Lehmann's bounds on three ¹A₁ levels of Be₂Li⁹⁺ (isosceles triangle with apex angle 120°, R = 0.8 bohr)

Two electrons move in the continuum around fixed nuclei: Be(1) and Be(2) are each a distance R from Li, at an angle of 120°, where R = 0.8. In atomic units Ĥ = h₁ + h₂ + 1/r₁₂, with h = −∇²/2 − 4/r_Be(1) − 3/r_Li − 4/r_Be(2). Energies omit the nuclear repulsion, 2·12/0.8 + 16/1.3856 ≈ 41.547. The point group is C2v, with Be(1) at (0, 0.69, −0.11), Li at (0, 0, 0.29) and Be(2) at (0, −0.69, −0.11). In the sector ¹A₁ (totally symmetric), the levels are E₀ ≤ E₁ ≤ …, with each multiplet counted once. Enclose the lowest few together.

Energy bounds are rounded outwards (lower ones and ρ down, upper ones up), and certified gaps are rounded up. Heights above E₀ and their percentages come from the printed bounds.

The states of h below −2.96 are counted by the eigenvalues above 1 of its Birman–Schwinger kernel. Expanding that in 1950 Sturmians, with a bound on the rest, shows that eigenvalue number 29 is at most 0.985, so there are only 28: 12×a₁ + 7×b₂ + 6×b₁ + 3×a₂. Gaussian orbitals |i⟩ approximate those, and 3×b₁ + 3×b₂ + 5×a₁ + a₂ more allow for correlation. Bounds on their residuals prove h ≥ Σ eᵢ|i⟩⟨i| − 2.96(1 − P), where P projects on all 40. These are the main ones used below, with their radius about the centre of charge, their mean inverse distance from each kind of centre (which shows where they sit) and their e:

orbital | √⟨r²⟩ | ⟨1/r_Be(1)⟩ | ⟨1/r_Li⟩ | e
1a₁ | 0.639 | 1.94 | 2.18 | −15.980
1b₂ | 0.775 | 2.47 | 1.31 | −14.489
2a₁ | 0.719 | 1.79 | 2.69 | −11.690
3a₁ | 0.91 | 1.22 | 1.25 | −8.230
4a₁ | 1.3 | 0.92 | 1.03 | −6.717
5a₁ | 1.3 | 0.83 | 1.02 | −5.396

Without repulsion a configuration has its bare energy, the sum of its e. A state with an electron outside P is only known to lie above −15.980 − 2.96 = −18.940, a ceiling on every bound from these orbitals. Bazley's projection restores part of the repulsion: by Cauchy–Schwarz, 1/r₁₂ is at least the operator that is (Q r₁₂ Q)⁻¹ on a set Q of configurations and 0 elsewhere, so that replacement lowers every level.

Alone in Q, a configuration is lifted by 1/⟨r₁₂⟩, which is less than its true ⟨1/r₁₂⟩, while the others stay at their bare energies. The lowest few are:

sector | configuration | bare | ⟨r₁₂⟩ | bare + 1/⟨r₁₂⟩ | ⟨1/r₁₂⟩
¹A₁ | (1a₁)² | −15.980 − 15.980 = −31.960 | 0.8164 | −30.74 | 1.67
¹A₁ | (1b₂)² | −14.489 − 14.489 = −28.978 | 0.9524 | −27.93 | 1.72
¹A₁ | 1a₁ 2a₁ | −15.980 − 11.690 = −27.670 | 0.7824 | −26.39 | 1.99
¹A₁ | 1a₁ 3a₁ | −15.980 − 8.230 = −24.210 | 0.9834 | −23.19 | 1.35
¹A₁ | (2a₁)² | −11.690 − 11.690 = −23.380 | 0.8953 | −22.26 | 1.65
¹A₁ | 1a₁ 4a₁ | −15.980 − 6.717 = −22.697 | 1.327 | −21.94 | 0.976
¹A₁ | 1a₁ 5a₁ | −15.980 − 5.396 = −21.376 | 1.376 | −20.65 | 0.906

That projection supplies a ρ ≤ Eₙ. Take the lowest n Ritz functions ψ of K correlated Gaussians, with upper bounds λ and residuals r = (Ĥ − λ)ψ. If their matrix of (Ĥ − x)(Ĥ − ρ) has k negative eigenvalues, then at least k levels lie between x and ρ, so Eₙ₋ₖ > x. That is Lehmann's bound. Even with half its kinetic energy, h is certified to stay above −26. So with T the electrons' kinetic energy and any s > 0, Ĥ + c ≥ (T + s)/2 for c = 52 + s/2. Dividing the product by Ĥ + c gives a weighted bound, in which (ρ + c)μ takes the place of ‖r‖² when x is near λ, for a certified μ ≥ 2⟨r|(T + s)⁻¹|r⟩. For comparison, "one by one" estimates the gap from applying that to single functions from the top down, each taking as its ρ the better of the result for the level above and Bazley's bound on it.

¹A₁ has 17·18/2 (a₁⊗a₁) + 10·11/2 (b₂⊗b₂) + 9·10/2 (b₁⊗b₁) + 4·5/2 (a₂⊗a₂) = 263 configurations. With Q made from the lowest orbitals:

orbitals | size of Q | E₀ ≥ | E₁ ≥ | E₂ ≥ | E₃ ≥
1 | 1 | −30.736 | −28.978 | −27.670 | −24.210
2 | 2 | −30.653 | −27.751 | −27.670 | −24.210
3 | 4 | −30.617 | −27.689 | −26.077 | −24.210
4 | 5 | −30.612 | −27.687 | −26.077 | −24.210
6 | 12 | −30.585 | −27.659 | −26.062 | −23.152
9 | 18 | −30.580 | −27.633 | −26.044 | −23.136
13 | 35 | −30.576 | −27.629 | −25.990 | −23.114
28 | 133 | −30.565 | −27.612 | −25.966 | −23.072
34 | 192 | −30.546 | −27.582 | −25.893 | −23.009
40 | 263 | −30.516 | −27.528 | −25.802 | −22.995

Take n = 3, ρ = −22.995, s = 10 and c = 57. In brackets is each Ritz value's gap to its weighted lower bound, with both rounded outwards:

K | λ₀ | λ₁ | λ₂ | seconds
12 | −30.302 (1.121) | −27.232 (2.061) | −25.407 (3.496) | 0.5
24 | −30.396 (0.314) | −27.349 (0.487) | −25.521 (1.207) | 1.1
48 | −30.420 (0.063) | −27.374 (0.100) | −25.559 (0.262) | 2.8
96 | −30.4259 (0.0082) | −27.379 (0.013) | −25.568 (0.036) | 12
192 | −30.42653 (0.00094) | −27.3798 (0.0019) | −25.5693 (0.0045) | 38
384 | −30.42660 (0.00012) | −27.37992 (0.00025) | −25.56945 (0.00066) | 150

At K = 384, the certified gaps compare with the estimates from the matrix's diagonal alone:

level | ‖r‖²/(ρ − λ) | unweighted gap | μ(ρ + c)/(ρ − λ) | weighted gap | one by one
E₀ | 1.88/7.43160 ≈ 0.25 | 0.26 | 2.56×10⁻⁵·34.005/7.43160 ≈ 0.00012 | 0.00012 | 0.00025
E₁ | 2.51/4.38492 ≈ 0.57 | 0.58 | 3.09×10⁻⁵·34.005/4.38492 ≈ 0.00024 | 0.00025 | 0.00054
E₂ | 2.09/2.57445 ≈ 0.81 | 0.81 | 4.92×10⁻⁵·34.005/2.57445 ≈ 0.00065 | 0.00066 | 0.00065

level | leading configurations (uncertified) | best enclosure | height above E₀
E₀ | (1a₁)² 95% | [−30.42672, −30.42660] | —
E₁ | (1b₂)² 84%, 1a₁ 2a₁ 10% | [−27.38017, −27.37992] | [3.04643, 3.04680] (±0.0061%)
E₂ | 1a₁ 2a₁ 87%, (1b₂)² 10% | [−25.57011, −25.56945] | [4.85649, 4.85727] (±0.0080%)